Magnetization steps of spins 1/2 on an 11-site fragment of the body-centred cubic lattice

All 11 sites have spin s = 1/2. H = Σ J Sᵢ·Sⱼ over 14 bonds:
J = 1 on 1–3, 1–4, 2–3, 2–4, 3–5, 3–6, 5–7, 5–8, 6–7, 6–8, 7–9, 7–10, 9–11, 10–11
Bound the lowest energy E(S) of each total spin. With M the total Sᶻ, which M are provably the ground state's in H − hM?

Bounds on E(S) are rounded outwards (lower ones down, upper ones up), and the largest ε is rounded up. Gaps, steps and percentages come from the printed numbers.

The polarized state has E(11/2) = 14×0.25 = 3.5. A magnon Σ uᵢS⁻ᵢ lowers this by ε if εuᵢ = Σⱼ J sⱼ(uᵢ − uⱼ). Here Σⱼ J sⱼ is 1 on {1,2,4,8,9,10,11}, 2 on {3,7} and 1.5 on {5,6}, which leads to ε(ε − 1)²(ε − 3/2)(ε³ − 4ε² + 4ε − 1/2)(ε⁴ − (13/2)ε³ + 14ε² − (23/2)ε + 11/4) = 0. The largest ε is the top root of ε⁴ − (13/2)ε³ + 14ε² − (23/2)ε + 11/4, just under 3.0459. Magnons are bosons whose hard cores and SᶻSᶻ repulsion (J > 0) only raise the energy, so E(11/2 − k) ≥ 3.5 − 3.0459k, and ε is the saturation field.

For S = 7/2, split H − (7/3)M into solvable pieces and their symmetry images, whose minima add up to a lower bound. S(A) sums the spins on the sites A, and a ⊗ b → c gives the sizes of two spins and of their sum. M′ is a piece's own M:
  S₁·S₄ − M′ is least at 1/2 ⊗ 1/2 → 0: −3/4 − 1×0 = −3/4; likewise S₂·S₄, S₉·S₁₁ and S₁₀·S₁₁
  S₅·S₈ − M′ is least at 1/2 ⊗ 1/2 → 0: −3/4 − 1×0 = −3/4; likewise S₆·S₈
  (2/3) S₃·S(1,2) − M′ is least at 1/2 ⊗ 1 → 1/2: (2/3)×(−1) − 1×(1/2) = −7/6; likewise S₇·S(9,10)
  (1/9) S₃·S(1,5) − (1/6)M′ is least at 1/2 ⊗ 1 → 1/2: (1/9)×(−1) − (1/6)×(1/2) = −7/36 [8 images]
  (1/9) S₃·S(1,2,5,6) is least at 1/2 ⊗ 2 → 3/2: (1/9)×(−3/2) = −1/6; likewise S₇·S(5,6,9,10)
  (2/3) S(3,7)·S(5,6) − (2/3)M′ is least at 1 ⊗ 1 → 0: (2/3)×(−2) − (2/3)×0 = −4/3
Bonds in several pieces get their full J: 2/3 + 3×1/9 = 1 on 1–3, 3–5 (and bonds equivalent by symmetry). The pieces' fields total 2×1 + 2×1/6 = 7/3 on 1, 2, 9, 10; 1 + 2/3 + 4×1/6 = 7/3 on 3, 5, 6, 7; 2×1 = 2 on 4, 8, 11. The field missing on single spins costs at most 3×(1/3)×(1/2) = 1/2. The sum is −4×3/4 − 2×3/4 − 2×7/6 − 8×7/36 − 2×1/6 − 4/3 − 1/2 = −95/9, so at M = S, E(S) ≥ −95/9 + (7/3)S.

A moment bound minimizes ⟨H⟩ requiring only ⟨O†O⟩ ≥ 0 for spin polynomials O of a given degree (at degree 3, scalars and vectors on connected sites), and that S² acts as S(S+1) in the moments used. From degree 2 it also uses two facts about a sector's lowest state: ⟨[H, Sᵢ·Sⱼ×Sₖ]⟩ = 0, and ⟨[O, [H, O]]⟩ ≥ 0 for O = Σ c Sᵢ·Sⱼ. At S = 7/2 the sizes are 18 (<0.1 s), 199 (0.1 s) and 346 (0.2 s) moments. Certified bounds on E(S), with the pieces retuned for each S:
S | multiplets | magnons ≥ | pieces ≥ | degree 1 ≥ | degree 2 ≥ | degree 3 ≥ | trial ≤
9/2 | 10 | 0.454 | 0.166 | −5.534 | 0.454 | 0.454 | 0.455
7/2 | 44 | −2.592 | −2.389 | −7.430 | −1.937 | −1.916 | −1.908
5/2 | 110 | −5.638 | −4.300 | −8.877 | −3.585 | −3.519 | −3.480
3/2 | 165 | −8.684 | −5.500 | −9.896 | −4.899 | −4.816 | −4.790
1/2 | 132 | −11.730 | −6.000 | −10.501 | −5.701 | −5.695 | −5.694

Relative to the spectrum's width, about 3.5 + 5.694 = 9.194, the worst gaps to the trial energies are 66% for magnons (at S = 1/2), 8.9% for pieces (at S = 5/2), 65% for degree 1 (at S = 9/2), 1.2% for degree 2 (at S = 3/2) and 0.42% for degree 3 (at S = 5/2).

M = S is lowest wherever its trial energy − hS is below the lower bound − hS′ of every other spin S′. That proves these steps below saturation:
  M = 1/2 between h = 0 and −4.816 + 5.694 = 0.878
  M = 3/2 between h = −4.79 + 5.695 = 0.905 and −3.519 + 4.79 = 1.271
  M = 5/2 between h = −3.48 + 4.816 = 1.336 and −1.916 + 3.48 = 1.564
  M = 7/2 between h = −1.908 + 3.519 = 1.611 and 0.454 + 1.908 = 2.362
  M = 9/2 between h = 0.455 + 1.916 = 2.371 and 3.5 − 0.455 = 3.045
The widest of these, at 1/11 of the full M, spans 29% of the saturation field. The graph is bipartite, so Lieb–Mattis gives S = 1/2 at h = 0 without any numerics.